Quenched free energy of a disordered hard-core gas on a chain

No two neighbouring sites of an infinite chain may both be occupied. A step adds a site, with weight u if occupied or v if empty. Steps are independently of type A with v = 2 or B with v = 3, equally likely, and u = 1 throughout. Bound γ = lim ⟨ln Z⟩/N = −βf per step.

Bounds are rounded outwards (lower ones down, upper ones up), and the gaps between them come from the printed numbers.

The state is the last site, empty or occupied. From the old state (row) to the new (column), the transfer matrices are A = [2 1; 2 0] and B = [3 1; 3 0].

By Jensen, averaging Z itself bounds γ from above: (1/2)A + (1/2)B = [5 2; 5 0]/2 has the characteristic polynomial 2λ² − 5λ − 5 and top eigenvalue (5 + √65)/4 ≈ 3.2656, so γ ≤ 1.1835. Multiplying each type's matrix by some c > 0 only adds ⟨ln c⟩ to γ, but can improve this annealed bound (Morita). Annealing shifts the types' frequencies to 0.419 and 0.581, and c = (7, 5) counters that. It gives [29 12; 29 0]/2, with eigenvalue (29 + √2233)/4 ≈ 19.0637, and subtracting (1/2) ln 7 + (1/2) ln 5 leaves γ ≤ 1.1702. Such weights on runs of 2, 3 and 4 steps give 1.1700991, 1.1700990 and 1.1700990. From below, ln Z is convex in the entries' logarithms, so each entry may be replaced by its geometric mean: [2.4495 1; 2.4495 0] has eigenvalue 3.2121, and γ ≥ 1.1669.

End the product of matrices with the column e = (4, 3), which doesn't change γ. A step M after the k steps W multiplies Z by a weighted mean of the ratios of WMe's components to We's, whatever came earlier. So the mean logarithms of the least and greatest ratio bound γ.
k = 0: Ae = (11, 8): 8/3 to 11/4; Be = (15, 12): 15/4 to 4. So (1/2) ln(8/3) + (1/2) ln(15/4) ≤ γ ≤ (1/2) ln(11/4) + (1/2) ln 4, or 1.151 ≤ γ ≤ 1.199.
k = 1: AAe = (30, 22): 30/11 to 11/4; ABe = (42, 30): 15/4 to 42/11; BAe = (41, 33): 41/15 to 11/4; BBe = (57, 45): 15/4 to 19/5. So (1/4) ln(30/11) + (1/2) ln(15/4) + (1/4) ln(41/15) ≤ γ ≤ (1/2) ln(11/4) + (1/4) ln(42/11) + (1/4) ln(19/5), or 1.163 ≤ γ ≤ 1.175.
k = 2: AAAe = (82, 60): 30/11 to 41/15; AABe = (114, 84): 19/5 to 42/11; ABAe = (115, 82): 41/15 to 115/42; ABBe = (159, 114): 53/14 to 19/5; BAAe = (112, 90): 30/11 to 112/41; BABe = (156, 126): 156/41 to 42/11; BBAe = (156, 123): 41/15 to 52/19; BBBe = (216, 171): 72/19 to 19/5. So 1.1690 ≤ γ ≤ 1.1718.
k = 3: AAAAe = (224, 164): 112/41 to 41/15; AAABe = (312, 228): 19/5 to 156/41; AABAe = (312, 230): 52/19 to 115/42; AABBe = (432, 318): 53/14 to 72/19; ABAAe = (314, 224): 314/115 to 112/41; ABABe = (438, 312): 156/41 to 438/115; ABBAe = (435, 312): 145/53 to 52/19; ABBBe = (603, 432): 72/19 to 201/53; BAAAe = (306, 246): 153/56 to 41/15; BAABe = (426, 342): 19/5 to 213/56; BABAe = (427, 345): 427/156 to 115/42; BABBe = (591, 477): 53/14 to 197/52; BBAAe = (426, 336): 71/26 to 112/41; BBABe = (594, 468): 156/41 to 99/26; BBBAe = (591, 468): 197/72 to 52/19; BBBBe = (819, 648): 72/19 to 91/24. So 1.16970 ≤ γ ≤ 1.17035.

Gaps are relative to the plain annealed bound's excess over the last row's midpoint, 0.0134.
k | sequences | γ ≥ | γ ≤ | gap | time
3 | 16 | 1.16970 | 1.17035 | 4.9% | <0.01 s
4 | 32 | 1.17003 | 1.17020 | 1.3% | <0.01 s
5 | 64 | 1.170076 | 1.170114 | 0.28% | <0.01 s
6 | 128 | 1.1700956 | 1.1701043 | 0.065% | <0.01 s
7 | 256 | 1.1700976 | 1.1700998 | 0.016% | <0.01 s
8 | 512 | 1.17009876 | 1.17009926 | 0.0037% | <0.01 s

The periodic chain AB = [9 2; 6 2] grows at 1.1721 per step, above γ. Long pure stretches, with eigenvalues 1 + √3 and (3 + √21)/2, give 1.1689, below γ.